Spin conditions in density-matrix bounds: PCl at 3 Å, (12e, 8o)

The bond is stretched from 2.04 to 3 Å. H is the Coulomb Hamiltonian of 12 electrons in the 8 natural orbitals of a CASSCF/cc-pVDZ solution, averaged equally over ³A₂ and ¹A₁, with 10 inner orbitals (6 a₁, 2 b₁, 2 b₂) kept full. This finite model is defined by its integrals in double precision, and its lower bounds say nothing about the continuum.

Orbitals (C2v labels; main atomic weights):
1 (a₁): Cl 3sσ
2 (a₁): P 3sσ
3 (b₁), 4 (b₂): Cl 3pπ
5 (a₁): σ; Cl 3p 64%, P 3p 36%
6 (b₁), 7 (b₂): P 3pπ
8 (a₁): σ*; P 3p 63%, Cl 3p 35%

The determinant Φ with occupations |22222110⟩ and unpaired spins up lies at −800.1307 hartree. E is H's lowest triplet eigenvalue, in millihartree (mEh) from there, and −E will be called the correlation energy. How much does each way of imposing the spin tighten the lower bound, and can the bounds order the triplet and the singlet of this H?

Energy bounds are rounded outwards (lower ones down, upper ones up). The gaps and percentages that follow come from the printed numbers, and are rounded up where marked ≤.

⟨H⟩ is linear in the one- and two-electron density matrices (the moments), so its minimum under conditions that every state obeys is a lower bound, here certified in interval arithmetic. The minimizing moments are called the optimum. With annihilators a, occupations n = a†a and their total N, ⟨B†B⟩ ≥ 0 for any linear combination B of monomials aa (D), a†a† (Q) or a†a (G). For aaa (T1) or a†aa (T2), the three-electron terms cancel in ⟨B†B + BB†⟩ ≥ 0. T2′ is ⟨B†B + CC†⟩ ≥ 0, where C is of type a†aa and B adds single annihilators to it.

Full CI (96 ³A₂ functions) gives a state Ψ with the leading weights |22222110⟩ 0.786, |22220112⟩ 0.113, |22221111⟩ 0.091, |22121211⟩ 0.0025, |22211121⟩ 0.0025, |22120212⟩ 0.0015 and occupations 2.000, 1.997, 1.995, 1.995, 1.673, 1.004, 1.004, 0.331. Ψ proves E ≤ −64.111 and is numerically exact, so a lower bound's gap to that is its own slack. The lowest singlet (¹A₁, led by |22222200⟩ 0.429, |22222020⟩ 0.429) is at most −9.126 and the lowest quintet (⁵A₂, led by |22221111⟩ 0.988, |22121211⟩ 0.0049) is at most −23.9.

With only ⟨X(N − 12)⟩ = 0, for X = 1 or a†a, every spin is admitted. ⟨X(S_z − 1)⟩ = 0 admits every S ≥ 1. ⟨S²⟩ = 2 on spin-averaged moments admits mixtures, such as 2/3 singlet and 1/3 quintet (2/3×0 + 1/3×6 = 2). Those trial states give 2/3×(−9.126) + 1/3×(−23.9) ≈ −14.1, which is above E, so this mixture does no harm. One can also fix ⟨S²⟩ together with any S_z of the triplet. In the top component, S_z = 1, which is Ψ's and has 7 ↑ and 5 ↓ electrons, ⟨S₋S₊⟩ = 2 − 1×2 = 0, so ⟨XS₊⟩ = 0 as well.

Lower bounds on E, with gaps over the correlation energy:
imposed | moments | DQG | DQG+T1 | DQG+T1+T2′ | seconds | ⟨S²⟩ at DQG
no spin | 352 | −69.25 (8.0%) | −66.87 (4.3%) | −64.147 (0.056%) | 0.4/0.6/3.3 | 2.04
S², averaged | 352 | −69.24 (8.0%) | −65.976 (2.9%) | −64.145 (0.053%) | 0.3/0.7/3.4 | 2.00
S_z = 1 alone | 876 | −64.484 (0.58%) | −64.411 (0.47%) | −64.112 (≤ 0.0016%) | 1.3/2.4/18 | 2.01
S², S_z = 0 | 876 | −68.34 (6.6%) | −65.292 (1.8%) | −64.121 (0.016%) | 1.4/2.0/17 | 2.00
S², S_z = 1, S₊ | 876 | −64.457 (0.54%) | −64.385 (0.43%) | −64.112 (≤ 0.0016%) | 1.8/3.3/19 | 2.00

The top component closes 93% of the averaged DQG gap.

Even in the top component, the DQG optimum violates T1, for example on orbitals 2 [P 3sσ], 3 [Cl 3pπ] and 6, 7 [P 3pπ]. Take B₁ = a₇↓a₃↓a₂↓ and B₂ = a₇↓a₆↓a₂↓ (braces are anticommutators).
rounded mean of | Ψ | DQG
{B₁†, B₁} = n₂↓n₃↓n₇↓ + (1−n₂↓)(1−n₃↓)(1−n₇↓) = 1 − n₂↓ − n₃↓ − n₇↓ + n₂↓n₃↓ + n₂↓n₇↓ + n₃↓n₇↓ | 0.02661 | 0.02756
{B₂†, B₂} = n₂↓n₆↓n₇↓ + (1−n₂↓)(1−n₆↓)(1−n₇↓) | 0.00184 | −0.00008
{B₁†, B₂} = [n₂↓n₇↓ − (1−n₂↓)(1−n₇↓)]a†₃↓a₆↓ = −(1 − n₂↓ − n₇↓)a†₃↓a₆↓ | 0.00206 | 0.00229
The last column's −0.00008 for B₂ is already impossible, and the cross term makes it worse. For B = B₁ − 7B₂, ⟨B†B + BB†⟩ = 0.02756 − 49×0.00008 − 14×0.00229 = −0.00842, against 0.08793 in Ψ. Alone, this 2×2 block gives E ≥ −64.454, closing 0.9% of the gap.

There too, the DQG optimum violates T2, for example on orbitals 2 [P 3sσ], 3 [Cl 3pπ], 5 [σ], 6 [P 3pπ] and 8 [σ*]. Take B₁ = a†₈↑a₃↓a₂↓, B₂ = a†₂↑a₆↓a₅↓ and B₃ = a†₂↑a₈↓a₃↓, with {B₁†, B₂} = 0.
rounded mean of | Ψ | DQG
{B₁†, B₁} = n₂↓n₃↓(1−n₈↑) + (1−n₂↓)(1−n₃↓)n₈↑ = n₈↑ + n₂↓n₃↓ − n₂↓n₈↑ − n₃↓n₈↑ | 0.8004 | 0.8023
{B₂†, B₂} = (1−n₂↑)n₅↓n₆↓ + n₂↑(1−n₅↓)(1−n₆↓) | 0.1512 | 0.1514
{B₃†, B₃} = (1−n₂↑)n₃↓n₈↓ + n₂↑(1−n₃↓)(1−n₈↓) | 0.0037 | 0.0032
{B₁†, B₃} = [n₃↓ + (1−n₃↓)]a†₂↑a†₂↓a₈↓a₈↑ = a†₂↑a†₂↓a₈↓a₈↑ | −0.0324 | −0.0374
{B₂†, B₃} = [(1−n₂↑) + n₂↑]a†₅↓a†₆↓a₈↓a₃↓ = a†₅↓a†₆↓a₈↓a₃↓ | −0.0169 | −0.0174
For B = B₁ + 2B₂ + 17B₃, the last column gives ⟨B†B + BB†⟩ = 0.8023 + 4×0.1514 + 289×0.0032 − 34×0.0374 − 68×0.0174 = −0.1221, against 0.2237 in Ψ. Alone, this 3×3 block gives E ≥ −64.454, closing 0.9% of the gap.

With averaged moments, the DQG optimum violates T1, for example on orbitals 5 [σ], 6 [P 3pπ] and 8 [σ*]. Take B₁ = a₆↑a₅↓a₅↑ and B₂ = a₈↑a₆↓a₅↑.
rounded mean of | averaged Ψ | DQG
{B₁†, B₁} = n₅↑n₅↓n₆↑ + (1−n₅↑)(1−n₅↓)(1−n₆↑) = 1 − n₅↑ − n₅↓ − n₆↑ + n₅↑n₅↓ + n₅↑n₆↑ + n₅↓n₆↑ | 0.451 | 0.485
{B₂†, B₂} = n₅↑n₆↓n₈↑ + (1−n₅↑)(1−n₆↓)(1−n₈↑) | 0.046 | 0.012
{B₁†, B₂} = [n₅↑ + (1−n₅↑)]a†₅↓a†₆↑a₈↑a₆↓ = a†₅↓a†₆↑a₈↑a₆↓ | 0.122 | 0.122
In the last column the cross term's size exceeds the Cauchy–Schwarz limit √(0.485×0.012) = 0.076. For B = B₁ − 3B₂, ⟨B†B + BB†⟩ = 0.485 + 9×0.012 − 6×0.122 = −0.139, against 0.133 in the averaged Ψ.

The singlet is bounded with averaged moments and ⟨S²⟩ = 0. With the top component's bounds and the two trial energies, that encloses its height above the triplet.
conditions | singlet ≥ | at least | at most
DQG | −10.242 | −10.242 − (−64.111) = 53.869 | −9.126 − (−64.457) = 55.331
DQG+T1 | −9.976 | −9.976 − (−64.111) = 54.135 | −9.126 − (−64.385) = 55.259
DQG+T1+T2′ | −9.140 | −9.140 − (−64.111) = 54.971 | −9.126 − (−64.112) = 54.986
DQG proves that the triplet is the lower of the two in these orbitals, and the last rung pins the splitting to a width of 0.015, or 0.027% of the trial energies' difference.